Quantum bond vibrations in a C₁₂H₈ skeleton with two four-membered rings and one six-membered ring

In a Su–Schrieffer–Heeger model without Coulomb terms, 12 π electrons in all, each of spin ½, move on 12 carbon atoms, bonded along 1–2–3–4–5–6–7–8–9–10–11–12–3, 4–9, 5–8. The one-electron matrix h has −t on each of the 14 bonds, and each t is the coordinate of its own untruncated oscillator, with the potential (t − 1)²/κ and the quantum ω. In units of an unstrained bond's hopping, κ = 0.5 and ω = 0.1. Enclose the ground energy E, counted from the free oscillators' zero-point energy.

Bounds are rounded outwards (lower ones down, upper ones up), and both terms of a bond's energy are rounded so as to lower it. The tables' gaps come from the printed numbers.

At t = 1, det(x + h) = (x − 1)(x + 1)(x¹⁰ − 13x⁸ + 53x⁶ − 78x⁴ + 32x² − 1). The occupied Hückel levels are −2.602, −1.884, −1.431, −1.000, −0.773, −0.184, which before rounding give −15.749. A Lewis structure that doubles 1–2, 3–12, 4–9, 5–8, 6–7, 10–11, at t = 1.5, gives E ≤ −6·2.5 = −15.

At any geometry the electrons' energy is at least −tr|X|, with X = h − μ, and tr|X| ≤ tr(A + XA⁻¹X)/2 for every matrix A > 0. That is quadratic in the t's, so H lies above a set of softened harmonic oscillators. For μ = 0 and a diagonal A, each atom adds −A/2. A bond gains −ct², with c the mean of 1/A on its two atoms, and its ground energy is −c/(1 − κc) + (ω/2)(√(1 − κc) − 1).
A = 2, as in McClelland's bound, gives E ≥ −12·1 − 14(0.6667 + 0.0067) = −21.4276. Better, take A = 1.4 on the one atom with one bond, 1.9 on the six atoms with two bonds and 2.3 on the five atoms with three bonds:
one bond of type 1–2: c = 165/266, 1 − κc = 367/532, energy −0.8992 − 0.0085
three bonds of type 2–2: c = 10/19, 1 − κc = 14/19, energy −0.7143 − 0.0071
five bonds of type 2–3: c = 210/437, 1 − κc = 332/437, energy −0.6326 − 0.0065
five bonds of type 3–3: c = 10/23, 1 − κc = 18/23, energy −0.5556 − 0.0058
So E ≥ −(1·1.4 + 6·1.9 + 5·2.3)/2 − 1·0.9077 − 3·0.7214 − 5·0.6391 − 5·0.5614 = −21.2244.

From above, relaxing the bonds to t = 1 + κp, with p the bond order, moves the levels to −3.25, −2.42, −1.90, −1.24, −1.16, −0.49, at an elastic cost of 2.597. From the unrounded levels, that determinant gives E ≤ −18.316, and mixing in states with one phonon and one electron–hole pair gives E ≤ −18.352 (40 ms). The unrounded levels' HOMO–LUMO gap goes from 0.369 to 0.972. The tables give upper minus lower bound relative to the upper bound's gain over Hückel, here 2.603. The choice A = |X|, with μ at the Fermi level, makes the inequality exact at one geometry. At the relaxed one its diagonal is 1.35, 1.79, 1.99, 1.95, 1.78, 1.58, 1.59, 1.77, 1.99, 1.69, 1.76, 1.69. The first two rows are worked above, and each later bound is a separate certificate with a full matrix A.
A | E ≥ | gap
a number | −21.4276 | 118%
by number of bonds | −21.2244 | 110%
|X| with every t ≈ 1.28 | no bound: the oscillators are unstable | undefined
|X| at the relaxed geometry | −18.486 | 5.1%
optimized (9 ms) | −18.484 | 5.1%

At the relaxed geometry the comparison potential touches the true one and is convex, so for classical nuclei that geometry is the global minimum (to 10⁻⁶ in energy). The optimized A leaves frequencies of 0.49, 0.68, 0.71, 0.71, 0.73, 0.74, 0.75, 0.79, 0.81, 0.84, 0.85, 0.86, 0.87, 0.89 times ω. Against the determinant it loses 0.168, 1.5% of that in the potential's minimum and 98.5% in zero-point energy, while the phonon admixture gains 0.036. Uncertified:
bonds | Hückel p | relaxed t | mean t in the lower bound
1–2 | 0.89 | 1.46 | 1.46
2–3 | 0.43 | 1.19 | 1.19
3–4 | 0.48 | 1.25 | 1.25
3–12 | 0.67 | 1.34 | 1.34
4–5 | 0.61 | 1.28 | 1.28
4–9 | 0.42 | 1.24 | 1.24
5–6 | 0.77 | 1.40 | 1.38
5–8 | −0.01 | 0.96 | 0.98
6–7 | 0.38 | 1.19 | 1.20
7–8 | 0.78 | 1.40 | 1.39
8–9 | 0.58 | 1.28 | 1.27
9–10 | 0.54 | 1.27 | 1.27
10–11 | 0.72 | 1.37 | 1.36
11–12 | 0.60 | 1.29 | 1.30

one change | range of relaxed t | E ≥, relaxed A | E ≥, optimized A | E ≤ | gap
ω = 0.03 | as above | −18.368 | −18.368 | −18.327 | 1.6%
ω = 0.3 | as above | −18.823 | −18.802 | −18.414 | 15%
ω = 0.5 | as above | −19.161 | −19.104 | −18.467 | 23%
ω = 1 | as above | −20.004 | −19.803 | −18.572 | 44%
κ = 0.1 | 1.00 to 1.09 | −16.306 | −16.305 | −16.266 | 7.5%
κ = 0.2 | 0.99 to 1.18 | −16.854 | −16.853 | −16.785 | 6.6%
κ = 0.3 | 0.98 to 1.27 | −17.400 | −17.398 | −17.306 | 5.9%
κ = 1.2 | 0.83 to 2.14 | −22.292 | −22.288 | −22.060 | 3.6%
κ = 1.5 | 0.77 to 2.43 | unstable | −23.930 | −23.671 | 3.3%